Contact forces on a line: energy bounds for AAAABB with masses 1 : 2

Particles on a continuous line, at zero total momentum, have H = Σpᵢ²/2mᵢ − Σgᵢⱼ δ(xᵢ − xⱼ), with ħ = 1, masses m_A = 1 and m_B = 2, and couplings g_AA = 0, g_AB = 3 and g_BB = 1. Like particles are bosons. Bound the bottom E of the spectrum of AAAABB, and test its stability.

Bounds given as decimals are rounded outwards (lower ones down, upper ones up), and decimal values of ε down. Percentages come from the printed numbers.

Pairs. If the kinetic energy is shared out as Σaᵢⱼpᵢⱼ², with pᵢⱼ conjugate to xᵢ − xⱼ, each attractive pair contributes at least −g²/4a. With μ the reduced mass, the naive a = 1/(10μ) drops the pairs' overall motion, and Hall and Post's a = (mᵢ + mⱼ)/(2μΣm) does not. Their optimized version also mixes spectators' momenta into each pᵢⱼ (particles are numbered alphabetically). Percentages are gaps to the best upper bound, relative to its size.
The attractive pairs AB and BB get a = (3/20, 1/10) and E ≥ 8 × (−15) − 5/2 = −245/2 (233%), or a = (9/32, 1/4) and E ≥ 8 × (−8) − 1 = −65 (77%). With p₁₅ = (p₁ − p₅)/2 − (9/35)(p₂ + p₃ + p₄) − (6/35)p₆ and p₅₆ = (p₅ − p₆)/2, the shares can be a = (0.43555, 0.12382), rounded down, and E ≥ −43.35 (18%).

Orderings. Cut space into the orderings of the particles, and split each contact's g into shares y and y′ for the two orderings that meet there. In one ordering, give the particles numbers u that step up by y from left to right. Completing the squares |∂ᵢΨ + 2mᵢuᵢΨ|², with Σmu shifted to 0, absorbs those shares and leaves the energy ε = −2[Σmu² − (Σmu)²/Σm], so E ≥ min ε. One choice is y = g/2. Another is Barta's, 2mᵢuᵢ = −∂ᵢ ln ψ for ψ = exp(−Σκᵢⱼ|xᵢ − xⱼ|) with κ = μg, and then ε is ψ's local energy. Mirror images are counted together.
Here κ = 0 (AA), 2 (AB) and 1 (BB).
ordering | ε for y = g/2 | 2mu from ψ | its ε
AAAABB | −51/4 | −4, −4, −4, −4, 7, 9 | −129/2
AAABAB | −207/4 | −4, −4, −4, 3, 0, 9 | −93/2
AAABBA | −351/16 | −4, −4, −4, 3, 5, 4 | −81/2
AABAAB | −45 | −4, −4, −1, 0, 0, 9 | −73/2
AABABA | −279/4 | −4, −4, −1, 0, 5, 4 | −61/2
AABBAA | −25 | −4, −4, −1, 1, 4, 4 | −65/2
ABAAAB | −135/4 | −4, −5, 0, 0, 0, 9 | −69/2
ABAABA | −54 | −4, −5, 0, 0, 5, 4 | −57/2
BAAAAB | −18 | −9, 0, 0, 0, 0, 9 | −81/2
Halving is limited by AABABA, where u = (0, 0, 3/2, 3, 9/2, 6) and E ≥ −2[90 − 21²/8] = −279/4 (89%). Barta's choice is limited by AAAABB, and gives E ≥ −129/2 (75%).

Best shares. Maximizing min ε, with y + y′ ≥ g at each contact, is a convex problem, whose solution is rounded here. The last column compares its multipliers with the orderings' probabilities in the best one-term trial state, each rounded so that they add up to 1.
ordering | y | ε | probability
AAAABB | 0, 0, 0, 2.78, 0.5 | −37.23 | 0.084 / 0.059
AAABAB | 0, 0, 2.05, 0.22, 1.6 | −37.26 | 0.108 / 0.088
AAABBA | 0, 0, 2.36, 0.5, 1.4 | −37.27 | 0.187 / 0.178
AABAAB | 0, 1.42, 0.95, 0, 1.83 | −37.26 | 0.111 / 0.110
AABABA | 0, 1.63, 0.64, 1.11, 1.17 | −37.14 | 0.200 / 0.222
AABBAA | 0, 1.89, 0.5, 1.89, 0 | −37.14 | 0.116 / 0.129
ABAAAB | 0.84, 1.58, 0, 0, 2.01 | −37.26 | 0.088 / 0.095
ABAABA | 0.99, 1.37, 0, 1.37, 0.99 | −37.30 | 0.083 / 0.096
BAAAAB | 2.16, 0, 0, 0, 2.16 | −37.33 | 0.023 / 0.023
So E ≥ −37.33, and with six decimals in y, E ≥ −37.23 (1.1%, 0.08 s).

Upper bounds. The state exp(−Σ c × gap between neighbours) is continuous if each rate c depends only on the two groups that the gap separates, and an ordering then has weight Π1/c, as does its mirror image.
Barta's ψ has c = 4 (A|AAABB), 9 (B|AAAAB), 8 (AA|AABB), 9 (AB|AAAB), 16 (BB|AAAA), 12 (AAA|ABB) and 9 (AAB|AAB), and the weighted mean of its ε gives E ≤ −36.34. Rates (4.3, 8.7, 8.1, 9.4, 14, 12, 9.6) give −36.62, and a sum of six such terms gives −36.81 (4.5 s).

Result. The same method bounds the fragments, whose energies are the break-up thresholds. For the whole cluster, −37.23 ≤ E ≤ −36.81. The thresholds obey E(AAABB) ≥ −27.09, E(AABB) + E(AA) ≥ −17.42, E(AAAAB) ≥ −12.87 and E(AAAB) + E(AB) ≥ −12.48, and the rest are no lower than the last, so AAAABB is stable by at least 9.7.